Carrying a lower bound's operators from one geometry to the next: one C=N bond of the molecule C=NN=CC

The molecule C₃H₆N₂ (SMILES C=NN=CC, with its heavy atoms numbered from the left). Bond lengths in Å: C1–N2 1.26. We keep 4 electrons in 4 localized RHF/6-31G orbitals, and freeze the other 34. Filled in the mean field: 1 = σ(C1–N2), 2 = π(C1–N2). Empty: 3 = π*(C1–N2), 4 = σ*(C1–N2).

Let a_p and b_p remove an up and a down electron from orbital p, and E_pq = a_p†a_q + b_p†b_q. Then H = Σ h_pq E_pq + ½ Σ (pq|rs) (E_pq E_rs − δ_qr E_ps) is defined by these rounded integrals, with h_pq = h_qp and (pq|rs) = (qp|rs) = (rs|pq). Any others are set to zero. That can drop small repulsion integrals, apart from their mean field, which we add to h. With that and the rounding, this H is only a model of the active space. Energies are in millihartree.
h11 = −2966, h22 = −2018, h33 = −1686, h44 = −1477, h12 = −3, h14 = 130, h23 = 138, h34 = −1
(11|11) = 826, (11|22) = 562, (11|33) = 555, (11|44) = 727, (22|22) = 495, (22|33) = 499, (22|44) = 535, (33|33) = 525, (33|44) = 550, (44|44) = 699
(12|12) = 68, (13|13) = 28, (14|14) = 161, (23|23) = 155, (24|24) = 30, (34|34) = 42
(11|12) = 3, (11|14) = −67, (11|23) = −56, (22|14) = −32, (22|23) = −39, (33|12) = 2, (33|14) = −32, (33|23) = −37, (44|12) = 3, (44|14) = −35, (44|23) = −26
(12|13) = −14, (12|34) = 49, (13|24) = 27, (13|34) = −8, (14|23) = 121, (23|24) = 2

E₀ is the lowest energy of this finite-basis H for 4 electrons with total spin 0. ⟨H⟩ is linear in the moments γ_pq = ⟨E_pq⟩ and Γ(pq|rs) = ⟨E_pq E_rs⟩ − δ_qr γ_ps, the spin-free one- and two-electron reduced density matrices (RDMs). As H is real, we can take the state to be real, with γ_pq = γ_qp and Γ(pq|rs) = Γ(rs|pq) = Γ(qp|sr). Minimizing ⟨H⟩ over all values of the moments that meet a chosen set of necessary conditions is a semidefinite program, and gives a lower bound (the variational 2-RDM method, or bootstrap).

Our operators are the excitations E_pq, the triplet excitations M_pq = √6 b_p†a_q, the singlet pairs S_pq = b_q a_p + b_p a_q, the triplet pairs T_pq = √6 a_q a_p, the hole pairs S† and T†, and c_p = √2 a_p and c†. The square roots only clear fractions. Averaging a state over all directions of its spin leaves γ and Γ unchanged, so we always do so, for trial states too. Then γ and Γ determine the averages of our operators' products. Normal ordering gives
⟨E_pq†E_rs⟩ = δ_pr γ_qs + Γ(qp|rs)
⟨S_pq†S_rs⟩ = Γ(pr|qs) + Γ(ps|qr)

The N-representability conditions that we impose are:
- Sum rules, two for the number of electrons and one for the total spin: Σ γ_pp = 4, Σ_r Γ(pq|rr) = 3γ_pq and Σ_r Γ(pr|rq) = 0.
- Box bounds: 0 ≤ γ_pp ≤ 2, 0 ≤ Γ(pp|qq) ≤ 4, and any other γ is within ±1 and Γ within ±2.
- ⟨A†A⟩ ≥ 0 for each single operator A above.
- The square O†O has ⟨O†O⟩ ≥ 0 for every real combination O of the operators in a chosen basis, so that their moment matrix ⟨A†B⟩ is positive semidefinite. It has a block for each type of operator, and the constant 1 counts as type E. Complete blocks give the P (S, T), Q (S†, T†) and G (E, M) conditions.

This H is small enough to diagonalize, so we do that first. To make a trial state, we take the main kets of the exact lowest state, and optimize and round their amplitudes. This trial state, which we don't normalize, gives an upper bound. In its kets, pq creates the singlet pair a_p†b_q† + a_q†b_p†, and pp creates a_p†b_p†.
ψ = 100|11 22⟩ − 18|11 33⟩ − 5|22 44⟩ − 3|14 23⟩ + 2|12 34⟩ + 2|33 44⟩
Its energy is U ≈ −6590.726, and its correlation energy, counted from its first ket, is 56. The orbitals hold 1.99, 1.93, 0.07 and 0.01 electrons. By the gap we mean U minus the lower bound, and by a gain or loss a rise or fall of the lower bound. We also solve with complete blocks beforehand, and use that bound and E₀ to judge our progress and decide when to stop.

We start with the operators that come nearest to annihilating ψ, those whose ⟨A†A⟩ in ψ is under 0.5 times its average over all states with this number and spin:
Block E: all but the constant, E11, E22, E31, E32, E41 and E42
Block M: all but M31, M32, M41 and M42
Block S: all but S11, S12 and S22
Block S†: all but S33†, S34† and S44†
Block T: all but T12
Block T†: all but T34†
Block c: c3, c4
Block c†: c1†, c2†
The bound is then −7887.

At each step we look for single operators or small groups that would rule out the current minimizer, and shortlist them, mainly by cheap estimates that use ψ. We try each candidate by solving again, and keep the one that raises the bound most per operator. Those that we show or work through are picked afterwards: the winner, and a sample that favours large gains and violations. Choices are made before rounding, and ties or very near ties are broken arbitrarily. Gains, losses and computed bounds follow from the rounded gaps, so a very small gain or loss shows as zero. Moments, matrix entries, weights and other diagnostics are each rounded from unrounded values, so they can disagree in the last digits, or show as zero when small. Numbers are computed in floating point unless they are called proved. Proved bounds are rounded outwards, and the windows between them come from the printed numbers, as do percentages. By the minimizer we mean the optimal moments, taken near their analytic centre if they aren't unique.

In tables, O combines the new operators, and perhaps some already in the basis, so that its square has a negative average at the minimizer.

Steps 1 and 2, showing only what we keep:
step | gap | add | O | ⟨O†O⟩ | in ψ | gain
1 | 1296 | E32 | E14 + E23 + E32 | −6.0 | 1.1 | 734
2 | 562 | M41 | M14 − 0.6 M41 | −5.1 | 1.8 | 395

The dual solution is a certificate: it writes ⟨H⟩ as the bound plus nonnegative terms, such as weighted squares. A term's slack is its value in ψ, so the slacks add up to the gap and show where the bound, or ψ, falls short. In a tight certificate, an operator's square can therefore have a large weight only if the operator nearly annihilates ψ. A certificate's split into squares isn't unique, so squares that we quote in different places can come from different splits.

Step 3. The gap is 167.0. We try 16 candidates, and show 8.
Terms with most slack, taking at most one from each block: 30(2 + Γ(24|24)) has 60; 28(2 + Γ(13|13)) has 56.
The off-diagonal moments that lower the minimizer's energy most, relative to ψ, are Γ(24|24) = −2 (0.00 in ψ; coefficient 30 in ⟨H⟩, counting every term with this moment), Γ(13|13) = −2 (0.00 in ψ; coefficient 28 in ⟨H⟩) and Γ(13|24) = −0.53 (0.02 in ψ; coefficient 54 in ⟨H⟩).
add | O | ⟨O†O⟩ | in ψ | gain
E31 | E13 + 0.6 E31 | −1.7 | 0.69 | 63.1
E42 | E24 + 0.6 E42 | −1.7 | 0.69 | 66.9
M31 | M13 − 0.6 M31 | −5.2 | 2.1 | 68.9
M32 | M14 + M23 − 0.4 M32 − 0.3 M41 | −1.2 | 0.54 | 25.8
M42 | M24 − 0.6 M42 | −5.2 | 2.1 | 73.2
S11 | S33 + 0.6 S11 | −3.3 | 1.6 | 51.2
S22 | S44 + 0.6 S22 | −3.5 | 1.4 | 63.6
S33† | S11† + 0.6 S33† | −3.5 | 1.4 | 60.5
We keep M42, which moves an electron from π(C1–N2) to σ*(C1–N2) and flips its spin. To see why M13 and M42 go together, note that M13|14 23⟩ = −M42|11 22⟩ and M13|12 34⟩ = M42|11 22⟩. In ψ, |14 23⟩, |12 34⟩ and |11 22⟩ have amplitudes −3, 2 and 100, so they cancel in M13 − 0.05 M42. Its square averages to 0.0018 in ψ, against 0.017 for M13 alone. The new certificate has M42 in the square of M13 + 0.36 M24 − 0.12 M42 − 0.06 M34 + …, with weight 121, and its cross terms with M42 supply all of the coefficient 30 of Γ(24|24) in ⟨H⟩.

Step 4. The gap is 93.8. We try 14 candidates, and show 4.
Off the diagonal, the energy is lowered most by Γ(13|13) = −2 (0.00 in ψ; coefficient 28 in ⟨H⟩), Γ(23|23) = −0.53 (−0.35 in ψ; coefficient 155 in ⟨H⟩), Γ(14|14) = −0.24 (−0.10 in ψ; coefficient 161 in ⟨H⟩) and Γ(14|23) = −0.22 (−0.16 in ψ; coefficient 242 in ⟨H⟩).
add | O | ⟨O†O⟩ | in ψ | gain
E31 | E13 + 0.6 E31 | −1.7 | 0.69 | 55.7
M31 | M13 − 0.6 M31 | −5.1 | 2.1 | 57.3
S11 | S33 + 0.6 S11 | −3.4 | 1.6 | 52.6
S33† | S11† + 0.6 S33† | −3.4 | 1.4 | 64.9
We keep S33†, which puts a singlet pair into π*(C1–N2). Note that S22†|11 33⟩ = S33†|11 22⟩. These kets have amplitudes −18 and 100 in ψ, so they cancel in S22† + 0.18 S33†. Its square averages to 0.0005 in ψ, against 0.13 for S22† alone. The new certificate has S33† in the square of S22† + 0.34 S11† + 0.19 S33† + 0.03 S14† + …, with weight 111, and its cross terms with S33† supply all of the coefficient 28 of Γ(13|13) in ⟨H⟩.

Steps 5 to 7, showing only what we keep:
step | gap | add | O | ⟨O†O⟩ | in ψ | gain
5 | 28.88 | E41 | E14 + 0.9 E23 + 0.3 E32 + 0.2 E41 | −0.10 | 0.022 | 13.19
6 | 15.69 | M32 | M14 + M23 − 0.3 M32 − 0.2 M41 | −0.45 | 0.16 | 9.37
7 | 6.32 | S44† | S11† + 0.9 S22† + 0.2 S33† + 0.1 S44† | −0.060 | 0.015 | 1.93

With 7 operators added, the gap is 4.39. We stop here, and accept this gap against the 1.937 that complete blocks would leave. We try removing each operator in turn, and drop 26 that add little. We keep these, with a gap of 4.62:
Block E: all but the constant, E11, E22, E31, E42 and E44
Block M: all but M22 and M31
Block S†: S11†, S22†, S33†, S44†
Block T†: T14†, T23†

The sum-of-squares certificate for the conditions that we chose, rounded to rational numbers and verified in exact arithmetic, proves E₀ ≥ −6595.35. These are some of its main squares:
weight | operator | slack
554 | E14 + 0.3 E23 + 0.14 E32 + 0.09 E41 + … | 0.26
244 | E12 + 0.48 E43 − 0.16 E13 − 0.09 E21 + … | 0.54
167 | E23 + 0.18 E32 − 0.08 E13 + 0.08 E41 + … | 0.28
93 | M14 + 0.38 M23 + 0.18 M11 − 0.1 M32 + … | 0.28
Note that E14|14 23⟩ = 2 E32|11 22⟩ and E14|12 34⟩ = −E32|11 22⟩. In ψ, |14 23⟩, |12 34⟩ and |11 22⟩ have amplitudes −3, 2 and 100, so they cancel in E14 + 0.08 E32. Its square averages to 0.0052 in ψ, against 0.018 for E14 alone.
Since E12 puts an electron into the nearly full σ(C1–N2), it nearly annihilates ψ, and its square averages to only 0.014 there.
Note that E23|11 33⟩ = E32|11 22⟩. These kets have amplitudes −18 and 100 in ψ, so they cancel in E23 + 0.18 E32. Its square averages to 0.013 in ψ, against 0.075 for E23 alone.

With the trial state, we have proved −6595.35 ≤ E₀ ≤ −6590.72, a window of 4.63, or 8.3% of ψ's correlation energy. Our earlier diagonalization gave E₀ ≈ −6591.53, so the lower bound is off by 3.82 and the upper by 0.81.

The next geometry: one C=N bond of the molecule C=NN=CC with its C1–N2 bond stretched to 1.75 Å. We number each geometry's orbitals to match the last as well as we can, by their names, integrals and mean-field density, and carry each operator over by those numbers. H now has these integrals:
h11 = −2170, h22 = −1607, h33 = −1499, h44 = −1545, h12 = −3, h13 = −5, h14 = 81, h23 = 117, h24 = 7, h34 = −8
(11|11) = 634, (11|22) = 444, (11|33) = 474, (11|44) = 571, (22|22) = 420, (22|33) = 426, (22|44) = 453, (33|33) = 483, (33|44) = 466, (44|44) = 601
(12|12) = 38, (13|13) = 24, (14|14) = 159, (23|23) = 153, (24|24) = 23, (34|34) = 27
(11|12) = 3, (11|14) = −77, (11|23) = −66, (11|24) = −4, (22|23) = 2, (22|24) = −3, (33|12) = 3, (33|13) = −2, (33|14) = −55, (33|23) = −65, (33|24) = −2, (44|13) = 2, (44|14) = 9, (44|23) = 6, (44|24) = −2, (44|34) = 3
(12|13) = −13, (12|14) = −5, (12|23) = −5, (12|24) = 4, (12|34) = 29, (13|24) = 19, (13|34) = −10, (14|23) = 122, (14|24) = 2, (14|34) = 5, (23|24) = 2, (23|34) = 5, (24|34) = 4

As before, we first diagonalize H, solve with complete blocks, and make a trial state:
ψ = 100|11 22⟩ − 28|11 33⟩ − 11|22 44⟩ − 8|11 23⟩ + 6|33 44⟩ + 5|12 34⟩ − 5|14 23⟩ + 4|14 22⟩ − 3|11 44⟩ − 2|14 33⟩ + |23 44⟩
Its energy is U ≈ −4896.366, and its correlation energy, counted from its first ket, is 96. The orbitals hold 1.94, 1.82, 0.18 and 0.06 electrons.

With the same 31 operators, the bound is −4912.16 and the gap is 15.79. This is what removing some of them would lose, for the last H and for this one:
operator | loss before | loss now
E13 | 1.19 | 0.13
E14 | 47.8 | 134.2
E24 | 1.32 | 0.26
E41 | 17.35 | 52.1
M21 | 0.14 | 1.73
M24 | 1.34 | 6.15
M32 | 9.52 | 13.66
M42 | 2.73 | 1.12
T14† | 0.97 | 0.01
T23† | 0.97 | 0.01

Step 1. The gap is 15.79. We try 24 candidates, and show 8.
Slack in each block or other part of the certificate, leaving out any that rounds to zero: single operators 0.8, E 5.2, M 8.6, S† 0.7, T† 0.5.
Terms with most slack: the square of E14 + 0.65 E23 + 0.35 E32 + 0.24 E41 + … with weight 211 has 3.3; the square of M33 + 0.96 M44 + 0.33 M23 − 0.24 M14 + … with weight 40 has 2.9.
add | O | ⟨O†O⟩ | in ψ | gain
E42 | E12 + 0.6 E43 + 0.2 E42 | −0.040 | 0.026 | 3.38
E44 | E14 + 0.7 E23 + 0.4 E32 + 0.4 E44 + 0.2 E41 | −0.020 | 0.034 | 1.73
M31 | M24 + 0.9 M13 − 0.2 M31 − 0.2 M42 | −0.056 | 0.11 | 0.74
S11, S44 | S44 + 0.15 S11 | −0.032 | 0.010 | 0.23
S22, S33, S44 | S33 + 0.7 S44 + 0.3 S22 | −0.13 | 0.030 | 1.12
S12†, S34† | S12† + 0.2 S34† | −0.012 | 0.0088 | 0.69
S14† | S11† − 0.5 S14† + 0.1 S44† + 0.04 S33† | −0.0082 | 0.016 | 0.07
T13† | T23† − 0.1 T13† | −0.0032 | 0.019 | 0.11
We keep E42, which moves an electron from π(C1–N2) to σ*(C1–N2). The new certificate has E42 in the square of E12 + 0.53 E43 + 0.21 E14 + 0.11 E42 + 0.11 E23 + …, with weight 102, and its cross terms with E42 supply 2.5 of the coefficient 4 of Γ(23|24) in ⟨H⟩.

Step 2. The gap is 12.41. We try 22 candidates, and show 7.
(a) The minimizer has Γ(44|44) = 0.005 (0.029 in ψ), Γ(14|14) = −0.29 (−0.22 in ψ; coefficient 159 in ⟨H⟩) and Γ(11|11) = 1.89. For O = S44 + 0.1 S11,
⟨O†O⟩ = 2Γ(44|44) + 0.02Γ(11|11) + 0.4Γ(14|14) = 0.010 + 0.038 − 0.116 = −0.068, against 0.0071 in ψ.
Adding S11 and S44 gains 0.70.
(b) The minimizer has Γ(22|44) = 0.13 (0.07 in ψ) and Γ(33|44) = 0.08 (0.04 in ψ). For A = E44, B = E11, C = E22 and D = E33,
⟨A†A⟩ = γ44 + Γ(44|44) = 0.09
⟨A†B⟩ = Γ(11|44) = 0.025, ⟨B†B⟩ = γ11 + Γ(11|11) = 3.81
⟨A†C⟩ = Γ(22|44) = 0.126, ⟨B†C⟩ = Γ(11|22) = 3.50, ⟨C†C⟩ = γ22 + Γ(22|22) = 3.56
⟨A†D⟩ = Γ(33|44) = 0.084, ⟨B†D⟩ = Γ(11|33) = 0.35, ⟨C†D⟩ = Γ(22|33) = 0.02, ⟨D†D⟩ = γ33 + Γ(33|33) = 0.35
So O = A + 0.8B − 0.8C − 0.8D has ⟨O†O⟩ = −0.17, against 0.014 in ψ.
Adding E11, E22 and E44 gains 5.68, and separately they gain 0.06, 0.26 and 1.30.
Gains from other candidates: E44 → 1.30; M31 → 0.71; S14 and S44 → 0.55; S12† → 0.04; S23† → 0.43.
We keep E11, E22 and E44. The sum E11 + E44 counts the electrons in σ(C1–N2) and σ*(C1–N2) together, and that number fluctuates much less than its parts: its variance is 0.0031 in ψ, against 0.082 for E11 alone. The new certificate has E11 in the square of E14 − 0.61 E11 + 0.59 E22 − 0.46 E44 + 0.16 E41 + …, with weight 50, and its cross terms with E11 supply −71 of the coefficient −154 of Γ(11|14) in ⟨H⟩.

With 4 operators added, the gap is 6.73. We stop here, and accept this gap against the 5.02 that complete blocks would leave. We try removing each operator in turn, and drop M11, M12, M21, M43 and M44, which add little. The gap is then 7.05.

The sum-of-squares certificate for the conditions that we chose, rounded to rational numbers and verified in exact arithmetic, proves E₀ ≥ −4903.42. These are some of its main squares:
weight | operator | slack
308 | E14 + 0.4 E23 + 0.26 E32 + 0.17 E41 + … | 1.2
115 | E12 + 0.54 E43 + 0.18 E34 − 0.11 E13 + … | 1.1
103 | E23 + 0.29 E32 + 0.13 E22 + 0.12 E41 + … | 1.6
41 | M14 + 0.39 M23 − 0.15 M32 − 0.15 M41 + … | 0.1
Note that E14|14 23⟩ = 2 E32|11 22⟩ and E14|12 34⟩ = −E32|11 22⟩. In ψ, |14 23⟩, |12 34⟩ and |11 22⟩ have amplitudes −5, 5 and 100, so they cancel in E14 + 0.15 E32. Its square averages to 0.034 in ψ, against 0.074 for E14 alone.

With the trial state, we have proved −4903.42 ≤ E₀ ≤ −4896.36, a window of 7.06, or 7.4% of ψ's correlation energy. Our earlier diagonalization gave E₀ ≈ −4896.97, so the lower bound is off by 6.45 and the upper by 0.61.

The next geometry: 4 electrons in 4 orbitals of the molecule C=NN=CC with its C1–N2 bond stretched to 3.00 Å. The orbitals are now 1 = p(N2), 2 = p(C1), 3 = p′(C1), 4 = π*(N2–N3). H now has these integrals:
h11 = −1409, h22 = −1176, h33 = −1257, h44 = −1266, h12 = 1, h13 = 8, h24 = −8, h34 = −1
(11|11) = 610, (11|22) = 172, (11|33) = 203, (11|44) = 553, (22|22) = 544, (22|33) = 518, (22|44) = 163, (33|33) = 633, (33|44) = 189, (44|44) = 627
(13|13) = 8, (14|14) = 26, (23|23) = 32
(11|13) = 42, (11|24) = 12, (22|13) = −26, (22|24) = −15, (33|13) = −33, (33|24) = −13, (44|13) = 38, (44|24) = 14
(12|23) = −3, (13|24) = 2, (14|34) = 3

As before, we first diagonalize H, solve with complete blocks, and make a trial state:
ψ = 50|13 24⟩ + 24|14 23⟩ − 15|11 24⟩ + 4|13 22⟩ + 2|24 33⟩
Its energy is U ≈ −3386.386. The orbitals hold 1.06, 1.00, 0.94 and 1.00 electrons.

With the same 30 operators, the bound is −3398.81 and the gap is 12.42. This is what removing some of them would lose, for the last H and for this one:
operator | loss before | loss now
E13 | 53.9 | 335
E14 | 400 | 4.97
E34 | 28.9 | 1.00
M32 | 7.30 | 0.00
M42 | 0.29 | 0.00
T14† | 0.92 | 0.00

Step 1. The gap is 12.42. We try 24 candidates.
Slack by part: E 7.7, M 3.6, S† 1.1.
Terms with most slack: the square of E22 + 0.99 E33 − 0.96 E11 − 0.82 E44 + … with weight 92 has 4.5; the square of M13 + 0.27 M33 − 0.03 M23 + … with weight 6.2 has 3.6; the square of S22† + 0.93 S33† + 0.13 S11† − 0.03 S44† with weight 5.8 has 1.1.
As a check, we then solve for each operator not yet in block E, with these gains: the constant → 0.00; E31 → 3.20.
And for each not yet in block M: M11 → 1.48; M12 → 0.66; M21 → 0.02; M22 → 0.18; M31 → 0.02; M43 → 0.01; M44 → 0.16.
And for each not yet in block S†: S12† → 0.01; S13† → 5.37; S14† → 0.02; S23† → 0.02; S24† → 0.16; S34† → 0.00.
The same check in block T† gives only gains that round to zero.
The best of these is also the best of our candidates. We keep S13†, which puts a singlet pair into p(N2) and p′(C1). The new certificate has S13† in the square of S11† − 0.23 S22† + 0.2 S13† + 0.13 S44† + …, with weight 31, and its cross terms with S13† supply 25 of the coefficient 84 of Γ(11|13) in ⟨H⟩.

With 1 operator added, the gap is 7.05. We stop here, and accept this gap against the 3.71 that complete blocks would leave. We try removing each operator in turn, and drop M14, M23, M32, M33, M41, T14† and T23†, which add little. The gap is then 7.10.

The sum-of-squares certificate for the conditions that we chose, rounded to rational numbers and verified in exact arithmetic, proves E₀ ≥ −3393.49. These are some of its main squares:
weight | operator | slack
103 | E44 − 0.98 E33 − 0.91 E22 + 0.8 E11 + … | 1.4
39 | S11† + 0.16 S13† + 0.12 S44† + 0.05 S33† + … | 1.0
8.6 | S22† + 0.77 S33† − 0.17 S13† − 0.04 S44† | 0.2
6.5 | E32 − 0.46 E12 + 0.42 E23 − 0.21 E34 + … | 1.0

With the trial state, we have proved −3393.49 ≤ E₀ ≤ −3386.38, a window of 7.11. Our earlier diagonalization gave E₀ ≈ −3386.76, so the lower bound is off by 6.73 and the upper by 0.38.

Here is a summary, with the gap that each H has if we give it the final basis, or complete blocks:
C1–N2 in Å | gap at first | added | dropped | kept | gap then | with the final basis | with complete blocks
1.26 | 1296 | 7 | 26 | 31 | 4.62 | 15.03 | 1.937
1.75 | 15.79 | 4 | 5 | 30 | 7.05 | 20.32 | 5.02
3 | 12.42 | 1 | 7 | 24 | 7.10 | 7.10 | 3.71